The minimal polynomial of an Ising model with Dzyaloshinskii–Moriya terms on a single bond

Each site has a spin ½ with Pauli matrices X, Y, Z, and a string is a product of these. Without writing a matrix, find the lowest eigenvalue E₀ of
  (a) H = Z₁Z₂ + X₁Z₂ − Z₁X₂
  (b) H = −3Z₁Z₂ + 2X₁Z₂ − 2Z₁X₂
  (c) H = 2Z₁Z₂ + X₁Z₂ − Z₁X₂
  (d) H = 4Z₁Z₂ + X₁Z₂ − Z₁X₂

(a) In H², only commuting pairs leave cross terms:
  2(X₁Z₂)(−Z₁X₂) = −2Y₁Y₂
Multiplying on,
  H² = 3 − 2Y₁Y₂
  H³ = 3Z₁Z₂ + 5X₁Z₂ − 5Z₁X₂ + 2X₁X₂
  H⁴ = 13 − 12Y₁Y₂

Try H⁴ = a + bH + cH² + dH³. Four of the coefficients require
  Y₁Y₂: −2c = −12
  X₁X₂: 2d = 0
  constant: a + 3c = 13
  Z₁Z₂: b + 3d = 0
The only solution is a = −5, b = 0, c = 6, d = 0, and it fits every string. No lower degree works, so the eigenvalues are exactly the roots of x⁴ − 6x² + 5 = (x − 1)(x + 1)(x² − 5). The lowest root is −√5 ≈ −2.2361.

Dividing out that root leaves q(x) = x³ − √5 x² − x + √5, with q(E₀) = −8√5, and the projector on the lowest level is
  q(H)/q(E₀) = (1/4)[1 − (√5/5)Z₁Z₂ − (2√5/5)X₁Z₂ + (2√5/5)Z₁X₂ − Y₁Y₂ − (√5/5)X₁X₂].
Its trace is 4·(1/4) = 1, the number of ground states, and each coefficient in the bracket is that string's mean over them. As a check, ⟨H⟩ = −√5/5 − 2√5/5 − 2√5/5 = −√5.

(b) The cross terms are
  2(2X₁Z₂)(−2Z₁X₂) = −8Y₁Y₂
Multiplying on,
  H² = 17 − 8Y₁Y₂
  H³ = −51Z₁Z₂ + 50X₁Z₂ − 50Z₁X₂ − 24X₁X₂
  H⁴ = 353 − 272Y₁Y₂

Try H⁴ = a + bH + cH² + dH³. Four of the coefficients require
  Y₁Y₂: −8c = −272
  X₁X₂: −24d = 0
  constant: a + 17c = 353
  Z₁Z₂: −3b − 51d = 0
The only solution is a = −225, b = 0, c = 34, d = 0, which fits every string and gives x⁴ − 34x² + 225 = (x − 5)(x − 3)(x + 3)(x + 5). The lowest root is −5.

Now q(x) = x³ − 5x² − 9x + 45, with q(E₀) = −160, and
  q(H)/q(E₀) = (1/4)[1 + (3/5)Z₁Z₂ − (4/5)X₁Z₂ + (4/5)Z₁X₂ − Y₁Y₂ + (3/5)X₁X₂].
Its trace is 4·(1/4) = 1. As a check, ⟨H⟩ = −3·(3/5) + 2·(−4/5) − 2·(4/5) = −5.

(c) The cross terms are
  2(X₁Z₂)(−Z₁X₂) = −2Y₁Y₂
Multiplying on,
  H² = 6 − 2Y₁Y₂
  H³ = 12Z₁Z₂ + 8X₁Z₂ − 8Z₁X₂ + 4X₁X₂
  H⁴ = 40 − 24Y₁Y₂

Try H⁴ = a + bH + cH² + dH³. Four of the coefficients require
  Y₁Y₂: −2c = −24
  X₁X₂: 4d = 0
  constant: a + 6c = 40
  Z₁Z₂: 2b + 12d = 0
The only solution is a = −32, b = 0, c = 12, d = 0, which fits every string and gives x⁴ − 12x² + 32 = (x − 2)(x + 2)(x² − 8). The lowest root is −2√2 ≈ −2.8284.

Now q(x) = x³ − 2√2 x² − 4x + 8√2, with q(E₀) = −16√2, and
  q(H)/q(E₀) = (1/4)[1 − (√2/2)Z₁Z₂ − (√2/2)X₁Z₂ + (√2/2)Z₁X₂ − Y₁Y₂ − (√2/2)X₁X₂].
Its trace is 4·(1/4) = 1. As a check, ⟨H⟩ = 2·(−√2/2) − √2/2 − √2/2 = −2√2.

(d) The cross terms are
  2(X₁Z₂)(−Z₁X₂) = −2Y₁Y₂
Multiplying on,
  H² = 18 − 2Y₁Y₂
  H³ = 72Z₁Z₂ + 20X₁Z₂ − 20Z₁X₂ + 8X₁X₂
  H⁴ = 328 − 72Y₁Y₂

Try H⁴ = a + bH + cH² + dH³. Four of the coefficients require
  Y₁Y₂: −2c = −72
  X₁X₂: 8d = 0
  constant: a + 18c = 328
  Z₁Z₂: 4b + 72d = 0
The only solution is a = −320, b = 0, c = 36, d = 0, which fits every string and gives x⁴ − 36x² + 320 = (x − 4)(x + 4)(x² − 20). The lowest root is −2√5 ≈ −4.4721.

Now q(x) = x³ − 2√5 x² − 16x + 32√5, with q(E₀) = −16√5, and
  q(H)/q(E₀) = (1/4)[1 − (2√5/5)Z₁Z₂ − (√5/5)X₁Z₂ + (√5/5)Z₁X₂ − Y₁Y₂ − (2√5/5)X₁X₂].
Its trace is 4·(1/4) = 1. As a check, ⟨H⟩ = 4·(−2√5/5) − √5/5 − √5/5 = −2√5.